Two qubits with Heisenberg exchange, and one mode with transverse coupling

With Pauli matrices X, Y, Z and an untruncated oscillator a, in units of a's quantum,
H = 0.25(Z₁ + Z₂) − 0.5(X₁X₂ + Y₁Y₂ + Z₁Z₂) + a†a + 0.6(X₁ − X₂)(a + a†).
Bound the ground energy E from below, by sums of squares and by constraints on the ground state's moments.

Bounds are rounded outwards (lower ones down, upper ones up). Gaps and percentages come from the printed numbers, unless stated otherwise.

H is real and commutes with Z₁Z₂(−1)^(a†a) and the relabelling (2 → 1, 1 → 2, a → −a). A Ritz state with up to 12 quanta gives E ≤ −1.39941058, which is S ≈ 0.399 below the uncoupled level at −1.000. Dropping the square A†A with A = 0.6(X₁ − X₂) + a leaves −0.72 + 0.25(Z₁ + Z₂) + 0.22X₁X₂ − 0.5(Y₁Y₂ + Z₁Z₂), so E ≥ −2.0966, a gap of 1.7 S.

Any other squares A†A may be dropped too, if what remains acts on the qubits alone. Letting A combine a, a† and qubit operators of the same symmetry gives −1.4952, closing 86% of that gap. Further terms in A, the best pair first, with the runners-up in brackets:
Z₁Z₂a and Z₁Z₂a†: −1.4312, 95% closed (in their place, the pair with Y₁Y₂a would reach about −1.4381 and that with X₁X₂a −1.4723).
(Z₁a + Z₂a) and (Z₁a† + Z₂a†): −1.4135, 98% closed (in their place, the pair with X₁X₂a would reach about −1.4208 and that with Y₁Y₂a −1.4208).
X₁X₂a and X₁X₂a†: −1.4029, 99% closed (in their place, the pair with (i(X₁Y₂a + Y₁X₂a)) would reach about −1.4029 and that with Y₁Y₂a −1.4029).

Pruned and rounded, such a certificate is H = R + Σ Qᵢⱼvᵢ†vⱼ, with Q positive semidefinite and given by its lower triangle:
v = (X₁ − X₂, i(Y₁ − Y₂), i(Y₁Z₂ − Z₁Y₂), a, a†, Z₁Z₂a, Z₁Z₂a†),
Q = [0.291; −0.108, 0.063; 0.126, −0.037, 0.127; 0.312, −0.07, 0.106, 0.472; 0.108, −0.07, 0.037, 0.052, 0.081; −0.005, 0.04, 0.169, −0.045, −0.045, 0.419; 0.064, −0.04, 0.011, 0.045, 0.045, −0.052, 0.028].
Expanding reproduces H's terms with oscillators, here up to adjoints and relabelling:
X₁a: 0.312 + 0.108 + 0.169 + 0.011 = 0.6
a†a: 0.472 + 0.081 + 0.419 + 0.028 = 1
iY₁a: 0.07 − 0.07 = 0
X₁Z₂a: 0.04 − 0.04 = 0
iY₁Z₂a: 0.005 + 0.064 − 0.106 + 0.037 = 0
a²: 0.052 − 0.052 = 0
Z₁Z₂a²: 0.045 − 0.045 = 0
Z₁Z₂a†a: −2·0.045 + 2·0.045 = 0
What remains is R = −1.071 + 0.108(Z₁ + Z₂) + 0.336X₁X₂ + 0.13Y₁Y₂ − 0.086Z₁Z₂, whose lowest eigenvalue gives E ≥ −1.456. This short version closes 92% of the first gap.

Allowing every A that is linear in the oscillator is the same as minimizing ⟨H⟩ over moments of degree 2 with all ⟨A†A⟩ ≥ 0, and gives −1.4029. An eigenstate also has ⟨[H, O]⟩ = 0, which that optimum violates. Of the most violated cases, these four gain most, with shares from unrounded bounds:
[H, X₁Z₂a] = −0.6Z₂ + 0.6iX₁Y₂ − i(Y₁a − Y₂a) − X₁Z₂a + 0.5iY₁Z₂a + 1.2i(X₁Y₂a² + X₁Y₂a†a) has the mean −0.088. Imposed alone, it closes 66% of what is left.
[H, X₁X₂a²] = 1.2(X₁a − X₂a) − 2X₁X₂a² + 0.5i(X₁Y₂a² + Y₁X₂a²) has the mean −0.15. Imposed alone, it closes 45% of what is left.
[H, iY₁a] = −0.6Z₁ + 0.6iY₁X₂ + 0.5X₁a − iY₁a − X₁Z₂a + Z₁X₂a − 1.2(Z₁a² + Z₁a†a) has the mean 0.088. Imposed alone, it closes 35% of what is left.
[H, X₁a] = −0.6 + 0.6X₁X₂ − X₁a + 0.5iY₁a − i(Y₁Z₂a − Z₁Y₂a) has the mean 0.035. Imposed alone, it closes 28% of what is left.
A ground state has ⟨O†[H, O]⟩ ≥ 0 as well, since O cannot lower its energy. One case limits the fourth moment:
O = a²: ⟨1.2(X₁a†²a − X₂a†²a) + 2a†²a²⟩ ≤ 0.

In the table O runs over the products whose commutator fits the degree, and ⟨Oᵢ†[H, Oⱼ]⟩ is a positive matrix. A row keeps the bound from a subset of its constraints if that came out higher.
constraints | moments | lower bound | gap/S | time
degree 2: squares | 19 | −1.4029 | 0.0087 | 10 ms
and [H, O] | 19 | −1.39970 | 7.3e-4 | 10 ms
and O†[H, O] | 19 | −1.39970 | 7.3e-4 | 30 ms
degree 4: squares alone | 44 | −1.4029 | 0.0087 | 20 ms
and O†[H, O] for O = a² | 44 | −1.399466 | 1.4e-4 | 20 ms
and [H, O] | 44 | −1.399440 | 7.4e-5 | 20 ms
and O†[H, O] | 44 | −1.39941107* | 1.2e-6 | 80 ms
*Proved, but the solver was too inaccurate to tell whether these constraints give more.
Squares of degree 4 alone gain nothing, as their quartic terms cannot cancel. The solver's residuals are bounded with the ground state's ‖aᵏψ‖ ≤ 1.2ᵏ, which follows from taking those powers for O. Maximizing ⟨H⟩ under the last row's constraints gives E ≤ −1.3994101 with no trial state.

With ⟨H⟩ held below the Ritz bound, the sixth row encloses these moments of the equal mixture of ground states:
moment | first row's optimum (uncertified) | proved
⟨Z₁⟩ | −0.571 | [−0.6312, −0.6303]
⟨X₁X₂⟩ | −0.731 | [−0.668, −0.666]
⟨Y₁Y₂⟩ | 0.365 | [0.3236, 0.3240]
⟨Z₁Z₂⟩ | 0.634 | [0.6566, 0.6577]
⟨X₁a⟩ | −0.666 | [−0.612, −0.610]
⟨a²⟩ | 0.799 | [0.732, 0.735]
⟨a†a⟩ | 0.616 | [0.538, 0.541]